Raising a lower bound a few operators at a time: one C–N π bond and one C–N σ bond of cyanamide with its N1–C bond stretched to 2.80 Å, in a state of higher spin

Cyanamide (CH₂N₂, SMILES NC#N, with its heavy atoms numbered from the left), with its N1–C bond stretched from 1.32 to 2.80 Å. Bond lengths in Å: C–N3 1.15. We keep 4 electrons in 4 atom-centred combinations of RHF/6-31G orbitals, and freeze the other 18. They are 1 = p(N1→C), 2 = sp(C→N1), 3 = p(C), 4 = py(N3).

Let a_p and b_p remove an up and a down electron from orbital p, and E_pq = a_p†a_q + b_p†b_q. Then H = Σ h_pq E_pq + ½ Σ (pq|rs) (E_pq E_rs − δ_qr E_ps) is defined by these rounded integrals, with h_pq = h_qp and (pq|rs) = (qp|rs) = (rs|pq). Any others are set to zero. That can drop small repulsion integrals. With that and the rounding, this H is only a model of the active space. Energies are in millihartree.
h11 = −1036, h22 = −1721, h33 = −1535, h44 = −1326, h12 = −45, h13 = 2, h14 = −2, h23 = −1, h24 = 3, h34 = −180
(11|11) = 673, (11|22) = 248, (11|33) = 205, (11|44) = 152, (22|22) = 645, (22|33) = 557, (22|44) = 301, (33|33) = 631, (33|44) = 371, (44|44) = 750
(12|12) = 4, (23|23) = 84, (24|24) = 2, (34|34) = 6
(11|12) = −19, (11|34) = −3, (22|12) = −8, (22|34) = −15, (33|12) = −8, (33|23) = 4, (33|34) = −8, (44|12) = −9, (44|34) = −15
(13|23) = 3, (23|24) = −8

Here we take a higher spin than the mean field has, and keep the same orbitals and geometry.

E₀ is the lowest energy of this finite-basis H for N↑ = 3 up and N↓ = 1 down electrons. Write u_p = a_p†a_p and d_p = b_p†b_p for the occupations. ⟨H⟩ is linear in the moments, the expectation values of normal-ordered products, which make up the reduced density matrices (RDMs). As H is real, we can take the state to be real, so that a product and its adjoint have the same moment. Minimizing ⟨H⟩ over all values of the moments that meet a chosen set of necessary conditions is a semidefinite program, and gives a lower bound (the variational 2-RDM method, or bootstrap).

The N-representability conditions that we impose are:
- Sum rules: ⟨(N↑ − 3)X⟩ = ⟨(N↓ − 1)X⟩ = 0, where X is 1, a_p†a_q or b_p†b_q.
- Box bounds: a product of occupations has a moment between 0 and 1, and any other moment is within ±0.5.
- ⟨A†A⟩ ≥ 0 for each single operator A that is a product of one or two creators or annihilators.
- The square O†O has ⟨O†O⟩ ≥ 0 for every real combination O of the operators in a chosen basis, so that their moment matrix ⟨A†B⟩ is positive semidefinite. It has a block for each way of changing N↑ and N↓: a†a (with b†b and 1), a†b, b†a, aa, ba, bb, a†a†, a†b†, b†b†, a, b, a† and b†. Complete blocks give the P (pair), Q (hole pair) and G (particle–hole) conditions.

This H is small enough to diagonalize, so we do that first. To make a trial state, we take the main kets of the exact lowest state, and optimize and round their amplitudes. This trial state, which we don't normalize, gives an upper bound. In its kets, pq creates the singlet pair a_p†b_q† + a_q†b_p†, pp creates a_p†b_p†, and a lone p creates a_p†.
ψ = 10|34 1 2⟩ + 6|33 1 2⟩ + 6|44 1 2⟩ + 2|23 1 4⟩
Its energy is U ≈ −4115.583, and its correlation energy, counted from the determinant of its most occupied natural orbitals, is 39. The orbitals hold 1.00, 1.00, 1.00 and 1.00 electrons. By the gap we mean U minus the lower bound, and by a gain or loss a rise or fall of the lower bound. We also solve with complete blocks beforehand, and use that bound and E₀ to judge our progress and decide when to stop.

We start with an empty basis. The bound is then −4782.

At each step we look for single operators or small groups that would rule out the current minimizer, and shortlist them, mainly by cheap estimates that use ψ. We try each candidate by solving again, and keep the one that raises the bound most per operator. Those that we show or work through are picked afterwards: the winner, and a sample that favours large gains and violations. Choices are made before rounding, and ties or very near ties are broken arbitrarily. Gains, losses and computed bounds follow from the rounded gaps, so a very small gain or loss shows as zero. Moments, matrix entries, weights and other diagnostics are each rounded from unrounded values, so they can disagree in the last digits, or show as zero when small. Numbers are computed in floating point unless they are called proved. Proved bounds are rounded outwards, and the windows between them come from the printed numbers, as do percentages. By the minimizer we mean the optimal moments, taken near their analytic centre if they aren't unique.

The dual solution is a certificate: it writes ⟨H⟩ as the bound plus nonnegative terms, such as weighted squares. A term's slack is its value in ψ, so the slacks add up to the gap and show where the bound, or ψ, falls short. In a tight certificate, an operator's square can therefore have a large weight only if the operator nearly annihilates ψ. A certificate's split into squares isn't unique, so squares that we quote in different places can come from different splits.

Step 1. The gap is 666. We try 22 candidates, and show 7.
Terms with most slack, taking at most one from each block: 168(0.5 + ⟨a2†b2†b3a3⟩) has 84; 168(0.5 + ⟨a2†b3†b2a3⟩) has 73.
(a) The minimizer has ⟨d1b3†b4⟩ = −0.5 (0.00 in ψ; coefficient −6 in ⟨H⟩, counting every term with this moment), ⟨d4⟩ = 0 (0.57 in ψ), ⟨d3⟩ = 0 (0.42 in ψ), ⟨d1d3⟩ = 0, ⟨d1d4⟩ = 0 and ⟨b3†b4⟩ = 0.5. For O = b1†b3 − b1†b4,
⟨O†O⟩ = [⟨d3⟩ − ⟨d1d3⟩] + [⟨d4⟩ − ⟨d1d4⟩] − 2[⟨b3†b4⟩ − ⟨d1b3†b4⟩] = 0.00 + 0.00 − 2.00 = −2.00, against 0.08 in ψ.
Adding b1†b3 and b1†b4 would constrain ⟨b3†b4⟩ and ⟨d1b3†b4⟩, whose box-bound terms have slack 19 + 2 = 21. They gain 8.
(b) The minimizer has ⟨a2†b3†b2a3⟩ = −0.5 (−0.07 in ψ; coefficient 168 in ⟨H⟩), ⟨u3⟩ = 0 (0.58 in ψ), ⟨u2u3⟩ = 0 and ⟨d2d3⟩ = 0. For O = a2†a3 + b2†b3,
⟨O†O⟩ = [⟨u3⟩ − ⟨u2u3⟩] + [⟨d3⟩ − ⟨d2d3⟩] + 2⟨a2†b3†b2a3⟩ = 0.00 + 0.00 − 1.00 = −1.00, against 0.30 in ψ.
Adding a2†a3 and b2†b3 would constrain ⟨a2†b3†b2a3⟩, whose box-bound term has slack 73. They gain 84.
Gains from other candidates: d3 and b3†b4 → 80; b4†b3 and d4 → 80; a2†b2 and a3†b3 → 84; b3a2 and b2a3 → 84; a2†b3† and a3†b2† → 84.
We keep a2†a3 and b2†b3. The new certificate has b2†b3 in the square of b2†b3 + a2†a3, with weight 84, and its cross terms with b2†b3 supply all of the coefficient 168 of ⟨a2†b3†b2a3⟩ in ⟨H⟩.

In tables, O combines the new operators, and perhaps some already in the basis, so that its square has a negative average at the minimizer.

Step 2. The gap is 582. We try 26 candidates, and show 10.
The off-diagonal moments that lower the minimizer's energy most, relative to ψ, are ⟨a2†b2†b3a3⟩ = −0.5 (0.00 in ψ; coefficient 168 in ⟨H⟩), ⟨a1†a2⟩ = 0.5 (0.00 in ψ; coefficient −90 in ⟨H⟩) and ⟨b1†b2⟩ = 0.5 (0.00 in ψ; coefficient −90 in ⟨H⟩).
The minimizer has ⟨u3⟩ = 0 (0.58 in ψ), ⟨u3a1†a2⟩ = 0.5 (0.00 in ψ; coefficient −22 in ⟨H⟩), ⟨u1u3⟩ = 0 and ⟨u2u3⟩ = 0. For O = a1†a3 + a2†a3,
⟨O†O⟩ = [⟨u3⟩ − ⟨u1u3⟩] + [⟨u3⟩ − ⟨u2u3⟩] − 2⟨u3a1†a2⟩ = 0.00 + 0.00 − 1.00 = −1.00, against 0.02 in ψ.
Adding a1†a3 would constrain ⟨u3a1†a2⟩ and ⟨a1†b3†b2a3⟩, whose box-bound terms have slack 25 + 3 = 28. It gains 40.
Other candidates:
add | O | ⟨O†O⟩ | in ψ | gain
a3†a2 | b2†b3 + 0.4 a3†a2 | −0.24 | 0.48 | 31
a4†a3 | a2†a3 − a4†a3 | −1.0 | 0.58 | 1
u4 | a2†a3 − 0.4 u4 | −0.24 | 0.086 | 1
b1†b3 | a2†a3 + b1†b3 | −1.0 | 0.43 | 5
b2†b4 | a2†a3 − b2†b4 | −1.0 | 0.68 | 8
b3†b2 | a2†a3 + 0.4 b3†b2 | −0.24 | 0.019 | 31
a2†b3, a3†b2 | a2†b3 − 0.4 a3†b2 | −0.24 | 0 | 58
b3, b4 | b3 − b4 | −1.0 | 0.08 | 68
a1†, a2† | a1† + a2† | −1.0 | 0.02 | 55
We keep a1†a3, which moves an electron from p(C) to p(N1→C). The new certificate has a1†a3 in the square of a2†a3 + 0.71 a1†a3 + 0.08 b2†b3, with weight 53, and its cross terms with a1†a3 supply all of the coefficient 6 of ⟨a1†b3†b2a3⟩ in ⟨H⟩.

Step 3. The gap is 542. We try 25 candidates, and show 8.
(a) The minimizer has ⟨d4⟩ = 0 (0.57 in ψ), ⟨d3⟩ = 0 (0.42 in ψ) and ⟨b3†b4⟩ = 0.5. For O = b3 − b4,
⟨O†O⟩ = ⟨d3⟩ + ⟨d4⟩ − 2⟨b3†b4⟩ = 0.00 + 0.00 − 1.00 = −1.00, against 0.08 in ψ.
Adding b3 and b4 would constrain ⟨b3†b4⟩, whose box-bound term has slack 19. They gain 68.
(b) The minimizer has ⟨a2†b1†b3a3⟩ = −0.5 (0.00 in ψ; coefficient 6 in ⟨H⟩), ⟨u3⟩ = 0 (0.58 in ψ), ⟨d1⟩ = 0, ⟨u2u3⟩ = 0 and ⟨d1d3⟩ = 0. For O = a2†a3 + b3†b1,
⟨O†O⟩ = [⟨u3⟩ − ⟨u2u3⟩] + [⟨d1⟩ − ⟨d1d3⟩] + 2⟨a2†b1†b3a3⟩ = 0.00 + 0.00 − 1.00 = −1.00, against 0.02 in ψ.
Adding b3†b1 would constrain ⟨a2†b1†b3a3⟩, whose box-bound term has slack 3. It gains 3. The new minimizer satisfies this square mainly by moving ⟨a2†b1†b3a3⟩ from −0.5 to 0.
Gains from other candidates: a4†a3 → 3; b1†b3 → 5; b3†b2 → 31; d3 → 4; a2†b3 and a3†b2 → 57; a2†b2† and a3†b3† → 57.
We keep b3 and b4. The operator b4 − 1.2 b3 takes an electron from the antibonding combination of py(N3) and p(C), φ4 − 1.2φ3 (where φ_p is orbital p), which holds only 0.04 down electrons. So its square averages to only 0.087 in ψ, against 0.57 for b4 alone. The new certificate has b4 in the square of b3 − 0.87 b4, with weight 217.

Step 4. The gap is 474. We try 27 candidates, and show 13.
(a) The minimizer has ⟨a2†b2†b3a3⟩ = −0.5 (0.00 in ψ; coefficient 168 in ⟨H⟩), ⟨d2⟩ = 0.05, ⟨d3⟩ = 0.41, ⟨u2d3⟩ = 0.41 and ⟨u3d2⟩ = 0.05. For O = a2†b3 − a3†b2,
⟨O†O⟩ = [⟨d3⟩ − ⟨u2d3⟩] + [⟨d2⟩ − ⟨u3d2⟩] + 2⟨a2†b2†b3a3⟩ = 0.00 + 0.00 − 1.00 = −1.00, against 0 in ψ.
Adding a2†b3 and a3†b2 would constrain ⟨a2†b2†b3a3⟩, whose box-bound term has slack 84. They gain 83.
(b) The minimizer has ⟨a1†b2†b3a3⟩ = −0.5 (0.00 in ψ; coefficient 6 in ⟨H⟩), ⟨u3⟩ = 0.59, ⟨u1u3⟩ = 0.59 and ⟨d2d3⟩ = 0. For O = a1†a3 + b3†b2,
⟨O†O⟩ = [⟨u3⟩ − ⟨u1u3⟩] + [⟨d2⟩ − ⟨d2d3⟩] + 2⟨a1†b2†b3a3⟩ = 0.00 + 0.05 − 1.00 = −0.95, against 0.017 in ψ.
Adding b3†b2 would constrain ⟨a2†b2†b3a3⟩ and ⟨a1†b2†b3a3⟩, whose box-bound terms have slack 84 + 3 = 87. It gains 85.
(c) The minimizer has ⟨u4a1†a3⟩ = −0.5 (0.00 in ψ; coefficient 0 in ⟨H⟩), ⟨u4a2†a3⟩ = 0.5 (0.00 in ψ; coefficient 0 in ⟨H⟩), ⟨u4⟩ = 0.46, ⟨u2u3⟩ = 0.54 and ⟨u3a1†a2⟩ = 0.01. For O = a1†a3 + u4 − 0.9 a2†a3,
⟨O†O⟩ = [⟨u3⟩ − ⟨u1u3⟩] + ⟨u4⟩ + 0.81[⟨u3⟩ − ⟨u2u3⟩] + 2⟨u4a1†a3⟩ + 1.8⟨u3a1†a2⟩ − 1.8⟨u4a2†a3⟩ = 0.00 + 0.46 + 0.04 − 1.00 + 0.02 − 0.90 = −1.38, against 0.45 in ψ.
Adding u4 would constrain ⟨u4a1†a3⟩, whose box-bound term has slack 1. It gains 2.
Gains from other candidates: the constant → 3; u1 → 3; a3†a2 → 16; a4†a3 → 2; b3†b1 → 3; b2a2 and b3a3 → 83; a1†a4† and a2†a4† → 34; a2†b2† and a3†b3† → 83; b1 → 4; b2 → 3.
We keep b3†b2, which moves an electron from sp(C→N1) to p(C). The new certificate has b3†b2 in the square of a2†a3 + 0.4 b2†b3 + 0.4 b3†b2 + 0.04 a1†a3, with weight 209, and its cross terms with b3†b2 supply all of the coefficient 168 of ⟨a2†b2†b3a3⟩ in ⟨H⟩.

Step 5. The gap is 389. We try 28 candidates, and show 7.
(a) The minimizer has ⟨b1†b2⟩ = 0.5 (0.00 in ψ; coefficient −90 in ⟨H⟩), ⟨b1†b4⟩ = 0.5 (0.00 in ψ; coefficient −4 in ⟨H⟩), ⟨b2†b4⟩ = −0.5 (0.00 in ψ; coefficient 6 in ⟨H⟩), ⟨d1⟩ = 0.00, ⟨d2⟩ = 0.08 and ⟨d4⟩ = 0.52. For O = b1 − 0.9 b2 − 0.7 b4,
⟨O†O⟩ = ⟨d1⟩ + 0.81⟨d2⟩ + 0.49⟨d4⟩ − 1.8⟨b1†b2⟩ − 1.4⟨b1†b4⟩ + 1.26⟨b2†b4⟩ = 0.00 + 0.06 + 0.25 − 0.90 − 0.70 − 0.63 = −1.92, against 0.29 in ψ.
Adding b1 and b2 would constrain ⟨b1†b2⟩, ⟨b2†b4⟩, ⟨b1†b3⟩ and ⟨b1†b4⟩, whose box-bound terms have slack 69 + 3 + 2 + 2 = 76. They gain 69, and separately they gain 4 and 3.
(b) The minimizer has ⟨u4a1†a2⟩ = 0.5 (0.00 in ψ; coefficient −18 in ⟨H⟩), ⟨u1⟩ = 1.00, ⟨u2⟩ = 0.92, ⟨u4⟩ = 0.48, ⟨u1u4⟩ = 0.48, ⟨u2u4⟩ = 0.40 and ⟨a1†a2⟩ = 0.26. For O = a1†a4† − a2†a4†,
⟨O†O⟩ = [1 − ⟨u1⟩ − ⟨u4⟩ + ⟨u1u4⟩] + [1 − ⟨u2⟩ − ⟨u4⟩ + ⟨u2u4⟩] − 2[⟨u4a1†a2⟩ − ⟨a1†a2⟩] = 0.00 + 0.00 − 0.48 = −0.48, against 0 in ψ.
Adding a1†a4† and a2†a4† would constrain ⟨u4a1†a2⟩, whose box-bound term has slack 36. They gain 34.
Gains from other candidates: a2†a4 → 16; u4 → 2; b4†b2 → 11; a1†a3† and a2†a3† → 34; b1 → 4.
We keep b1 and b2.

Step 6. The gap is 320. We try 26 candidates, and show 4.
Slack in each block or other part of the certificate, leaving out any that rounds to zero: box bounds 213, single operators 79, a†a 13, b 15.
Terms with most slack: 71(0.5 − ⟨u4a1†a2⟩) has 36; the square of a3†b4 with weight 180 has 27; the square of a4†b3 with weight 145 has 22.
Off the diagonal, the energy is lowered most by ⟨a1†a2⟩ = 0.31 (0.00 in ψ; coefficient −90 in ⟨H⟩), ⟨a2†b3†b2a3⟩ = −0.20 (−0.07 in ψ; coefficient 168 in ⟨H⟩) and ⟨u1b1†b2⟩ = 0.5 (0.00 in ψ; coefficient −38 in ⟨H⟩).
Gains from some candidates: a2†a4 → 16; b1†b3 → 5; b4†b2 → 8; a1†a4† and a2†a4† → 24.
A larger group can help where its members can't. So when progress is slow, we may also add many of a block's operators at once, and repeatedly drop those that the certificate needs least. Of the groups along the way that are small enough for one step (never over 14) and keep over 15% of the gain that the pruning starts with, we take the one that gains most per operator. Blocks that are hardly violated or lack fewer than four operators are left out. A dash means that the operators added gain too little to be worth pruning, or that pruning left no such group.
block | lowest eigenvalue if complete | missing operators | gain from all | group left by pruning | its gain | per operator
a†a | −2.5 | 29 | 318 | 1, a3†a4, a4†a3, u4, d4 | 120 | 24
a†b | −1.3 | 16 | 313 | a2†b2, a2†b3, a3†b1, a3†b2, a3†b3, a3†b4, a4†b1, a4†b2, a4†b3, a4†b4 | 179 | 18
b†a | −1.6 | 16 | 68 | b1†a3, b1†a4, b3†a3, b3†a4, b4†a3, b4†a4 | 29 | 4.8
aa | −0.62 | 6 | 23 | – | – | –
ba | −1.8 | 16 | 202 | b3a1, b4a1, b2a2, b3a2, b4a2, b2a3, b3a3, b4a3, b2a4, b3a4, b4a4 | 144 | 13
bb | −1.0 | 6 | 6 | – | – | –
a†a† | −0.19 | 6 | 24 | – | – | –
a†b† | −1.7 | 16 | 219 | a2†b2†, a2†b3†, a2†b4†, a3†b1†, a3†b2†, a3†b3†, a3†b4†, a4†b1†, a4†b2†, a4†b3†, a4†b4† | 125 | 11
b†b† | −0.71 | 6 | 4 | – | – | –
a | −0.68 | 4 | 4 | – | – | –
a† | −0.38 | 4 | 56 | a1†, a2†, a3†, a4† | 56 | 14
We keep the constant, a3†a4, a4†a3, u4 and d4.

Step 7. The gap is 199.5. We try 29 candidates, and show 9.
(a) The minimizer has ⟨u4a1†a2⟩ = 0.5 (0.00 in ψ; coefficient −18 in ⟨H⟩), ⟨u2⟩ = 0.94, ⟨u4⟩ = 0.45 and ⟨u1u2⟩ = 0.92. For O = a1†a2 − 0.7 u4,
⟨O†O⟩ = [⟨u2⟩ − ⟨u1u2⟩] + 0.49⟨u4⟩ − 1.4⟨u4a1†a2⟩ = 0.02 + 0.22 − 0.70 = −0.46, against 0.21 in ψ.
Adding a1†a2 would constrain ⟨u4a1†a2⟩ and ⟨d4a1†a2⟩, whose box-bound terms have slack 36 + 1 = 37. It gains 29.4.
(b) The minimizer has ⟨a3†b4†b3a4⟩ = −0.5 (0.33 in ψ; coefficient 12 in ⟨H⟩), ⟨u4b3†b4⟩ = 0.5 (0.20 in ψ; coefficient −30 in ⟨H⟩), ⟨u3⟩ = 0.63, ⟨d3⟩ = 0.41, ⟨u3u4⟩ = 0.08, ⟨d3d4⟩ = 0 and ⟨a3†a4⟩ = 0.37. For O = b4†b3 − 0.9 u4 + 0.8 a4†a3,
⟨O†O⟩ = [⟨d3⟩ − ⟨d3d4⟩] + 0.81⟨u4⟩ + 0.64[⟨u3⟩ − ⟨u3u4⟩] − 1.8⟨u4b3†b4⟩ + 1.6⟨a3†b4†b3a4⟩ − 1.44⟨a3†a4⟩ = 0.41 + 0.36 + 0.35 − 0.90 − 0.80 − 0.53 = −1.11, against 0.66 in ψ.
Adding b4†b3 would constrain ⟨a3†b4†b3a4⟩, ⟨a3†b3†b4a4⟩ and ⟨u4b3†b4⟩, whose box-bound terms have slack 10 + 8 + 7 = 25. It gains 27.0.
(c) The minimizer has ⟨a3†b3†b4a4⟩ = −0.5 (0.15 in ψ; coefficient 12 in ⟨H⟩) and ⟨d4⟩ = 0.51. For O = u4 − b3†b4 − 0.9 a4†a3,
⟨O†O⟩ = ⟨u4⟩ + [⟨d4⟩ − ⟨d3d4⟩] + 0.81[⟨u3⟩ − ⟨u3u4⟩] − 2⟨u4b3†b4⟩ − 1.8⟨a3†a4⟩ + 1.8⟨a3†b3†b4a4⟩ = 0.45 + 0.51 + 0.45 − 1.00 − 0.67 − 0.90 = −1.16, against 0.52 in ψ.
Adding b3†b4 would constrain ⟨a3†b4†b3a4⟩, ⟨a3†b3†b4a4⟩ and ⟨u4b3†b4⟩, whose box-bound terms have slack 10 + 8 + 7 = 25. It gains 15.9.
Gains from other candidates: u3 → 5.8; b1†b2 → 2.3; b1†b3 → 4.3; b4†b2 → 11.8; a1†b1 and a2†b1 → 11.0; a1†a4† and a2†a4† → 32.6.
We keep a1†a2, which moves an electron from sp(C→N1) to p(N1→C). The new certificate has a1†a2 in the square of a1†a2 − 0.42 u4 + 0.2 a2†a3 + 0.09 + …, with weight 96.

Step 8. The gap is 170.1. We try 29 candidates, and show 9.
Terms with most slack: the square of b3 − 0.92 b4 + … with weight 206 has 14; the square of u4 + 0.65 d4 − 0.41 a4†a3 − 0.78 + … with weight 490 has 11.
Off the diagonal, the energy is lowered most by ⟨u1b1†b2⟩ = 0.5 (0.00 in ψ; coefficient −38 in ⟨H⟩), ⟨d1a1†a2⟩ = 0.5 (0.00 in ψ; coefficient −38 in ⟨H⟩) and ⟨a2†b3†b2a3⟩ = −0.17 (−0.07 in ψ; coefficient 168 in ⟨H⟩).
add | O | ⟨O†O⟩ | in ψ | gain
d1 | a1†a2 − d1 | −0.89 | 0 | 16.8
d1, b3†b4, b4†b3 | d1 + 0.8 a3†a4 + 0.7 b4†b3 + 0.6 b3†b4 | −2.5 | 1.2 | 61.3
d1, b4†b3 | d1 + 0.8 a3†a4 + 0.8 b4†b3 | −1.7 | 0.73 | 47.2
b2†b1 | a1†a2 + b2†b1 | −0.89 | 0 | 6.7
d3 | a2†a3 + 0.7 d3 | −0.42 | 0.22 | 5.0
b4†b3 | b4†b3 + 0.8 a4†a3 − 0.8 u4 | −1.0 | 0.69 | 27.0
a1†b1, a2†b1 | a2†b1 + 0.9 a1†b1 | −0.86 | 0 | 11.0
b1a1, b2a1 | b1a1 − 0.9 b2a1 | −0.83 | 0.013 | 10.9
b1a1, b1a2 | b1a1 − 0.9 b1a2 | −0.86 | 0 | 11.0
We keep b4†b3, which moves an electron from p(C) to py(N3). The operator b4†b3 − 0.8 d4 takes an electron from the antibonding combination of p(C) and py(N3), φ3 − 0.8φ4, which holds only 0.04 down electrons. So its square averages to only 0.059 in ψ, against 0.42 for b4†b3 alone. The new certificate has b4†b3 in the square of b4†b3 − 0.96 d4 − 0.06 u4 + 0.03 + …, with weight 188, and its cross terms with b4†b3 supply −350 of the coefficient −360 of ⟨b3†b4⟩ in ⟨H⟩.

Step 9. The gap is 143.1. We try 29 candidates, and show 10.
Slack by part: box bounds 106, a†a 35, b 2.
(a) The minimizer has ⟨u1a2†a4⟩ = −0.5 (0.00 in ψ; coefficient 0 in ⟨H⟩), ⟨u2⟩ = 0.91, ⟨u4⟩ = 0.50, ⟨u1u2⟩ = 0.86, ⟨u1u4⟩ = 0.45 and ⟨a2†a4⟩ = −0.25. For O = a1†a2 − a1†a4,
⟨O†O⟩ = [⟨u2⟩ − ⟨u1u2⟩] + [⟨u4⟩ − ⟨u1u4⟩] − 2[⟨a2†a4⟩ − ⟨u1a2†a4⟩] = 0.05 + 0.05 − 0.50 = −0.40, against 0 in ψ.
Adding a1†a4 would constrain ⟨u1a2†a4⟩, whose box-bound term has slack 1. It gains 3.8.
(b) The minimizer has ⟨d1a1†a2⟩ = 0.5 (0.00 in ψ; coefficient −38 in ⟨H⟩) and ⟨d1⟩ = 0.05. For O = a1†a2 − d1,
⟨O†O⟩ = [⟨u2⟩ − ⟨u1u2⟩] + ⟨d1⟩ − 2⟨d1a1†a2⟩ = 0.05 + 0.05 − 1.00 = −0.90, against 0 in ψ.
Adding d1 would constrain ⟨d1a1†a2⟩, ⟨d1a3†a4⟩ and ⟨d1b3†b4⟩, whose box-bound terms have slack 11 + 5 + 2 = 18. It gains 20.2.
Gains from other candidates: a2†a4 → 15.5; a4†a1 → 0.8; b2†b1 → 6.7; d2 → 10.4; a1†b1 and a2†b1 → 11.0; a2†b3 and a4†b2 → 8.0; b1a1 and b1a2 → 11.0; a1†b1†, a1†b2† and a2†b1† → 20.5.
We keep d1, which counts the down electrons in p(N1→C). The new certificate has d1 in the square of u4 + 0.72 d4 − 0.31 d1 + 0.14 a1†a2 − 0.8 + …, with weight 264, and its cross terms with d1 supply −22 of the coefficient −38 of ⟨d1a1†a2⟩ in ⟨H⟩.

Step 10. The gap is 122.9. We try 28 candidates, and show 14.
(a) The minimizer has ⟨u2a1†a4⟩ = 0.5 (0.00 in ψ; coefficient 0 in ⟨H⟩), ⟨a2†b3†b2a4⟩ = 0.5 (0.05 in ψ; coefficient −16 in ⟨H⟩), ⟨u2⟩ = 0.91, ⟨d2⟩ = 0.09, ⟨u1u2⟩ = 0.86, ⟨u2u4⟩ = 0.42, ⟨d2d3⟩ = 0 and ⟨a1†b2†b3a2⟩ = 0.00. For O = a1†a2 + a4†a2 − 0.9 b3†b2,
⟨O†O⟩ = [⟨u2⟩ − ⟨u1u2⟩] + [⟨u2⟩ − ⟨u2u4⟩] + 0.81[⟨d2⟩ − ⟨d2d3⟩] − 2⟨u2a1†a4⟩ − 1.8⟨a1†b2†b3a2⟩ − 1.8⟨a2†b3†b2a4⟩ = 0.05 + 0.49 + 0.07 − 1.00 + 0.00 − 0.90 = −1.29, against 0.49 in ψ.
Adding a4†a2 would constrain ⟨a2†b2†b3a4⟩, ⟨a2†b3†b2a4⟩ and ⟨u2a1†a4⟩, whose box-bound terms have slack 8 + 7 + 1 = 16. It gains 15.8.
(b) The minimizer has ⟨u4b3†b4⟩ = 0.07 (0.20 in ψ; coefficient −30 in ⟨H⟩), ⟨u4d4⟩ = 0.07 (0.15 in ψ), ⟨u4⟩ = 0.509 (0.43 in ψ), ⟨d4⟩ = 0.468, ⟨d3d4⟩ = 0 and ⟨b3†b4⟩ = 0.43. For O = d4 + 0.9 u4 + 0.9 b3†b4 − 1.2,
⟨O†O⟩ = ⟨d4⟩ + 0.81⟨u4⟩ + 0.81[⟨d4⟩ − ⟨d3d4⟩] + 1.44 + 1.8⟨u4d4⟩ − 2.4⟨d4⟩ + 1.62⟨u4b3†b4⟩ − 2.16⟨u4⟩ − 2.16⟨b3†b4⟩ = 2.70 (diagonal) − 2.91 (cross terms) = −0.21, against 0.14 in ψ.
Adding b3†b4 gains 14.1.
Gains from other candidates: a2†a1 → 3.6; u2 → 8.4; a2†a4 → 15.2; a3†a2 → 3.9; u3 → 10.3; b1†b2 → 7.1; b2†b1 → 6.8; b2†b4 → 10.9; a2†b2 and a3†b4 → 6.7; a2†b3 and a4†b2 → 8.0; b1a1 and b2a1 → 11.0; a1†b1† and a1†b2† → 9.3.
We keep a4†a2, which moves an electron from sp(C→N1) to py(N3).

Step 11. The gap is 107.1. We try 26 candidates, and show 9.
Slack by part: box bounds 70, a†a 35, b 2.
(a) The minimizer has ⟨a1†b2†b1a2⟩ = −0.5 (0.00 in ψ; coefficient 8 in ⟨H⟩), ⟨u2⟩ = 0.92, ⟨d2⟩ = 0.08, ⟨u1u2⟩ = 0.87 and ⟨d1d2⟩ = 0. For O = a1†a2 + b1†b2,
⟨O†O⟩ = [⟨u2⟩ − ⟨u1u2⟩] + [⟨d2⟩ − ⟨d1d2⟩] + 2⟨a1†b2†b1a2⟩ = 0.05 + 0.08 − 1.00 = −0.87, against 0.017 in ψ.
Adding b1†b2 would constrain ⟨a1†b2†b1a2⟩, ⟨u4b1†b2⟩ and ⟨d4b1†b2⟩, whose box-bound terms have slack 4 + 1 + 1 = 6. It gains 7.1.
(b) The minimizer has ⟨u4b3†b4⟩ = 0.07 (0.20 in ψ; coefficient −30 in ⟨H⟩), ⟨u4d4⟩ = 0.07 (0.15 in ψ), ⟨u4⟩ = 0.502 (0.43 in ψ), ⟨d4⟩ = 0.474, ⟨d3d4⟩ = 0 and ⟨b3†b4⟩ = 0.43. For O = d4 + 0.9 u4 + 0.9 b3†b4 − 1.2,
⟨O†O⟩ = ⟨d4⟩ + 0.81⟨u4⟩ + 0.81[⟨d4⟩ − ⟨d3d4⟩] + 1.44 + 1.8⟨u4d4⟩ − 2.4⟨d4⟩ + 1.62⟨u4b3†b4⟩ − 2.16⟨u4⟩ − 2.16⟨b3†b4⟩ = 2.70 (diagonal) − 2.91 (cross terms) = −0.21, against 0.14 in ψ.
Adding b3†b4 gains 14.3.
(c) The minimizer has ⟨d2a2†a3⟩ = 0.5 (0.00 in ψ; coefficient 0 in ⟨H⟩), ⟨u3⟩ = 0.63 and ⟨u2u3⟩ = 0.55. For O = a2†a3 − d2,
⟨O†O⟩ = [⟨u3⟩ − ⟨u2u3⟩] + ⟨d2⟩ − 2⟨d2a2†a3⟩ = 0.08 + 0.08 − 1.00 = −0.84, against 0.033 in ψ.
Adding d2 would constrain ⟨d2a3†a4⟩ and ⟨d2a2†a3⟩, whose box-bound terms have slack 7 + 4 = 11. It gains 10.0.
Gains from other candidates: a2†a1 → 3.5; a2†a1, b1†b2 and b2†b1 → 14.8; u2 → 8.8; u3 → 10.3; b2†b1 → 6.8; a2†b4 and a3†b2 → 8.0.
We keep b3†b4, which moves an electron from py(N3) to p(C).

Step 12. The gap is 92.8. We try 25 candidates, and show 11.
Terms with most slack: 22(0.5 − ⟨u1b1†b2⟩) has 11; 16(0.5 − ⟨a2†b4†b2a3⟩) has 9; the square of a2†a3 + 0.48 b2†b3 + 0.48 b3†b2 − 0.14 d4 + … with weight 160 has 9.
(a) The minimizer has ⟨u1b1†b2⟩ = 0.5 (0.00 in ψ; coefficient −38 in ⟨H⟩), ⟨u1d1⟩ = 0 and ⟨u1d2⟩ = 0.26. For O = b1a1 − 0.8 b2a1,
⟨O†O⟩ = ⟨u1d1⟩ + 0.64⟨u1d2⟩ − 1.6⟨u1b1†b2⟩ = 0.00 + 0.17 − 0.80 = −0.63, against 0.011 in ψ.
Adding b1a1 and b2a1 would constrain ⟨u1b1†b2⟩, whose box-bound term has slack 11. They gain 10.8.
(b) The minimizer has ⟨a1†b1†b2a2⟩ = −0.5 (0.00 in ψ; coefficient 8 in ⟨H⟩), ⟨u2⟩ = 0.89, ⟨d1⟩ = 0.11, ⟨u1u2⟩ = 0.78 and ⟨d1d2⟩ = 0. For O = a1†a2 + b2†b1,
⟨O†O⟩ = [⟨u2⟩ − ⟨u1u2⟩] + [⟨d1⟩ − ⟨d1d2⟩] + 2⟨a1†b1†b2a2⟩ = 0.11 + 0.11 − 1.00 = −0.78, against 0 in ψ.
Adding b2†b1 would constrain ⟨a1†b1†b2a2⟩, ⟨u4b1†b2⟩ and ⟨d4b1†b2⟩, whose box-bound terms have slack 4 + 1 + 1 = 6. It gains 6.8.
(c) The minimizer has ⟨u3b2†b3⟩ = −0.5 (0.00 in ψ; coefficient 8 in ⟨H⟩), ⟨u3⟩ = 0.61, ⟨d2⟩ = 0.26, ⟨d3⟩ = 0.30, ⟨d2d3⟩ = 0, ⟨d3d4⟩ = 0, ⟨u3b3†b4⟩ = 0.5 and ⟨d3b2†b4⟩ = −0.03. For O = u3 + 0.7 b2†b3 + 0.7 b3†b2 − 0.7 b4†b3,
⟨O†O⟩ = ⟨u3⟩ + 0.49[⟨d3⟩ − ⟨d2d3⟩] + 0.49[⟨d2⟩ − ⟨d2d3⟩] + 0.49[⟨d3⟩ − ⟨d3d4⟩] + 2.8⟨u3b2†b3⟩ − 1.4⟨u3b3†b4⟩ + 0.98⟨d3b2†b4⟩ = 1.03 (diagonal) − 2.13 (cross terms) = −1.10, against 0.65 in ψ.
Adding u3 would constrain ⟨u3b2†b3⟩ and ⟨u3b3†b4⟩, whose box-bound terms have slack 4 + 2 = 6. It gains 13.0.
Gains from other candidates: a2†a4 → 2.6; b1†b2 → 7.4; b2†b4 → 11.7; d3 → 11.7; b4†b2 → 9.4; a2†b4 and a3†b2 → 8.0; b4a2, b2a3 and b2a4 → 10.5; a2†b2† and a3†b4† → 7.9.
We keep u3, which counts the up electrons in p(C). The operator u3 − 1.2 a3†a4 takes an electron from the antibonding combination of p(C) and py(N3), φ3 − 1.2φ4, which holds only 0.05 up electrons. So its square averages to only 0.10 in ψ, against 0.58 for u3 alone. The new certificate has u3 in the square of d4 − 0.84 u3 + 0.81 u4 + 0.72 a3†a4 + …, with weight 66, and its cross terms with u3 supply −80 of the coefficient −360 of ⟨a3†a4⟩ in ⟨H⟩.

Step 13. The gap is 79.8. We try 25 candidates, and show 10.
Off the diagonal, the energy is lowered most by ⟨u1b1†b2⟩ = 0.5 (0.00 in ψ; coefficient −38 in ⟨H⟩), ⟨a2†b2†b3a3⟩ = −0.09 (0.00 in ψ; coefficient 168 in ⟨H⟩) and ⟨d2a3†a4⟩ = 0.5 (0.00 in ψ; coefficient −30 in ⟨H⟩).
add | O | ⟨O†O⟩ | in ψ | gain
u1 | u1 + 0.8 a4†a2 + 0.8 d1 + 0.6 b3†b4 − 0.9 | −0.43 | 0.63 | 7.7
a2†a4 | a2†a4 + 0.9 b4†b3 − 0.7 d4 | −0.39 | 0.065 | 2.1
b1†b2 | b1†b2 + 0.9 a1†a2 − 0.6 u4 | −1.2 | 0.17 | 7.7
b2†b1 | b2†b1 + 0.9 a1†a2 − 0.6 u4 | −1.3 | 0.16 | 6.6
d2 | a2†a3 − 0.9 d2 | −0.62 | 0.030 | 11.4
b2†b4 | a2†a3 − b2†b4 − 0.6 a4†a2 | −1.0 | 0.89 | 11.9
b3†b1 | a2†a3 + b3†b1 | −0.79 | 0.017 | 4.1
d3 | a2†a3 + 0.8 d3 | −0.44 | 0.28 | 11.4
b1a1, b2a1 | b1a1 − 0.8 b2a1 | −0.66 | 0.011 | 10.9
a1†b1†, a2†b2† | a1†b1† + a2†b2† | −1.0 | 0 | 4.0
We keep b2†b4, which moves an electron from py(N3) to sp(C→N1). The operator b2†b4 − 1.2 b2†b3 takes an electron from the antibonding combination of py(N3) and p(C), φ4 − 1.2φ3, which holds only 0.04 down electrons. So its square averages to only 0.087 in ψ, against 0.57 for b2†b4 alone. The new certificate has b2†b4 in the square of a2†a3 + 0.78 b2†b3 + 0.48 b3†b2 − 0.44 b2†b4 + …, with weight 18, and its cross terms with b2†b4 supply all of the coefficient −16 of ⟨a2†b4†b2a3⟩ in ⟨H⟩.

Step 14. The gap is 67.9. We try 23 candidates, and show 6.
Terms with most slack: 22(0.5 − ⟨u1b1†b2⟩) has 11; 16(0.5 − ⟨a2†b2†b4a3⟩) has 8; 14(0.5 − ⟨d2a3†a4⟩) has 7.
add | O | ⟨O†O⟩ | in ψ | gain
a2†a4 | a2†a4 + 0.8 b2†b4 | −0.49 | 0.51 | 4.3
a3†a2 | a3†a2 − 0.7 b2†b4 + 0.6 a4†a2 | −0.50 | 0.36 | 9.4
b1†b2 | a1†a2 + b1†b2 − 0.6 u4 | −1.3 | 0.17 | 7.8
d2 | a2†a3 − 0.9 d2 | −0.61 | 0.030 | 11.3
d3 | a2†a3 + 0.8 d3 | −0.45 | 0.28 | 11.3
a2†b4, a3†b2 | a2†b4 + a3†b2 | −1.0 | 0 | 8.0
We keep d2, which counts the down electrons in sp(C→N1). The new certificate has d2 in the square of d4 − 0.66 b4†b3 + 0.4 d2 − 0.19 a3†a4 + 0.12 a4†a3 − 0.48 + …, with weight 251, and its cross terms with d2 supply −14 of the coefficient −30 of ⟨d2a3†a4⟩ in ⟨H⟩.

Step 15. The gap is 56.6. We try 23 candidates, and show 8.
Slack by part: box bounds 40, a†a 16, b 1.
Off the diagonal, the energy is lowered most by ⟨a2†b2†b3a3⟩ = −0.17 (0.00 in ψ; coefficient 168 in ⟨H⟩), ⟨b1†b2⟩ = 0.25 (0.00 in ψ; coefficient −90 in ⟨H⟩), ⟨u1b1†b2⟩ = 0.5 (0.00 in ψ; coefficient −38 in ⟨H⟩) and ⟨a1†a2⟩ = 0.20 (0.00 in ψ; coefficient −90 in ⟨H⟩).
add | O | ⟨O†O⟩ | in ψ | gain
u1 | u1 + 0.8 b3†b4 + 0.8 b4†b3 − 1 | −0.59 | 0.63 | 9.5
u2 | b4†b3 − 0.9 u2 + 0.9 b3†b4 | −0.59 | 0.13 | 9.5
a3†a2 | a3†a2 − 0.8 b2†b4 + 0.7 a4†a2 | −0.70 | 0.43 | 10.6
b2†b1 | b2†b1 + 0.9 a1†a2 − 0.6 u4 | −1.2 | 0.16 | 7.0
b3†b1 | a2†a3 + b3†b1 | −0.72 | 0.017 | 3.7
a2†b4, a3†b2 | a2†b4 + 0.8 a3†b2 | −0.66 | 0 | 8.0
b1a1, b2a1 | b1a1 − 0.7 b2a1 | −0.51 | 0.008 | 10.9
b1a1, b2a1, b1a2 | b1a1 − 0.9 b2a1 − 0.8 b1a2 | −1.4 | 0.01 | 19.5
We keep a3†a2, which moves an electron from sp(C→N1) to p(C). The operator a3†a2 + 0.8 a4†a2 puts an electron into the bonding combination of p(C) and py(N3), φ3 + 0.8φ4, which already holds 0.96 up electrons. So its square averages to only 0.059 in ψ, against 0.42 for a3†a2 alone. The new certificate has a3†a2 in the square of a2†a3 + 0.96 b2†b3 + 0.74 a3†a2 − 0.58 b2†b4 + 0.29 a4†a2 + …, with weight 19, and its cross terms with a3†a2 supply all of the coefficient −16 of ⟨a2†b2†b4a3⟩ in ⟨H⟩.

Steps 16 to 19, showing only what we keep:
step | gap | add | O | ⟨O†O⟩ | in ψ | gain
16 | 46.0 | u1, b1†b2, b2†b1 | b2†b1 + d4 + 0.9 b1†b2 − 0.7 u1 | −2.7 | 0.28 | 30.1
17 | 15.94 | b3†b1 | a2†a3 + b3†b1 | −1.0 | 0.02 | 5.81
18 | 10.13 | b4†b2 | b4†b2 + 0.6 a4†a2 | −0.36 | 0.32 | 4.44
19 | 5.69 | a2†a4 | a2†a4 − 0.8 a2†a3 − 0.5 b2†b3 | −0.084 | 0.028 | 2.50

With 28 operators added, the bound is −4118.77 and the gap is 3.19. We stop here to keep the program small.

If a square averages to −v at the minimizer, forcing it up to zero should raise the bound by about kv²/2, where k is its stiffness. A new operator often gains more than that, since it allows other squares too. One extra solve gives the stiffness of every square: 1/k = gᵀ(∇²Φ)⁻¹g, where g is the gradient of that average with respect to the independent moments, and Φ = −μ Σ log det is the interior-point solver's barrier, summed over the blocks and scalar inequalities, at the central path's point with μ = gap/200. These estimates can be a poor guide, so we leave them out at steps where box bounds account for much of the gap.

To judge what completing one block would gain, we can add up kv²/2 over the negative eigenvectors that it would have at the last minimizer:
block | lowest eigenvalue | Σ kv²/2 | gain
a†a | −0.033 | <0.01 | 1.23
a†b | −0.072 | 0.01 | 2.70
b†a | −0.051 | <0.01 | 0.63
aa | 0.024 | 0 | 0.00
ba | −0.057 | 0.01 | 1.65
bb | −0.0070 | 0.12 | 0.17
a†a† | −0.021 | 0.30 | 0.96
a†b† | −0.052 | <0.01 | 1.68
b†b† | 0.035 | 0 | 0.00
Completing every block, which gives all of P, Q and G, would leave a gap of 0.486. Adding the T1 and T2 conditions as well, ⟨O†O + OO†⟩ ≥ 0 for every cubic O, would leave 0.486.

To see which of the first 18 choices still matter, we take each out of the final basis in turn:
operators | gain when added | loss if removed now
a2†a3, b2†b3 | 84 | 147.2
a1†a3 | 40 | 8.17
b3, b4 | 68 | 0.00
b3†b2 | 85 | 37.9
b1, b2 | 69 | 0.00
1, a3†a4, a4†a3, u4, d4 | 120 | 185.3
a1†a2 | 29.4 | 55.7
b4†b3 | 27.0 | 28.2
d1 | 20.2 | 20.13
a4†a2 | 15.8 | 1.71
b3†b4 | 14.3 | 23.00
u3 | 13.0 | 8.51
b2†b4 | 11.9 | 4.16
d2 | 11.3 | 12.53
a3†a2 | 10.6 | 5.17
u1, b1†b2, b2†b1 | 30.1 | 32.5
b3†b1 | 5.81 | 5.84
b4†b2 | 4.44 | 3.04

The sum-of-squares certificate for the conditions that we chose, rounded to rational numbers and verified in exact arithmetic, proves E₀ ≥ −4118.78. These are some of its main squares:
weight | operator | slack
486 | d1 + 0.67 u1 + 0.25 d4 − 0.83 + … | 0.24
450 | d4 + 0.61 u4 − 0.46 b4†b3 − 0.67 + … | 0.19
279 | u4 + 0.66 u1 + 0.59 a3†a4 − 1.35 + … | 0.78
208 | a2†a3 + 0.34 b3†b2 + 0.31 b2†b3 − 0.28 a2†a4 + … | 0.56
99 | a1†a2 − 0.51 u3 + 0.34 a3†a4 + 0.47 + … | 0.47
18 | u1 + 0.74 d2 + 0.45 a4†a3 − 1.58 + … | 0.61
To see why u1 and the constant go together, note that u1|34 1 2⟩ = |34 1 2⟩. So this ket of ψ is annihilated by u1 − 1. Its square averages to 0 in ψ, against 1.0 for u1 alone.

With the trial state, we have proved −4118.78 ≤ E₀ ≤ −4115.58, a window of 3.20, or 8.2% of ψ's correlation energy. Our earlier diagonalization gave E₀ ≈ −4116.07, so the lower bound is off by 2.71 and the upper by 0.49.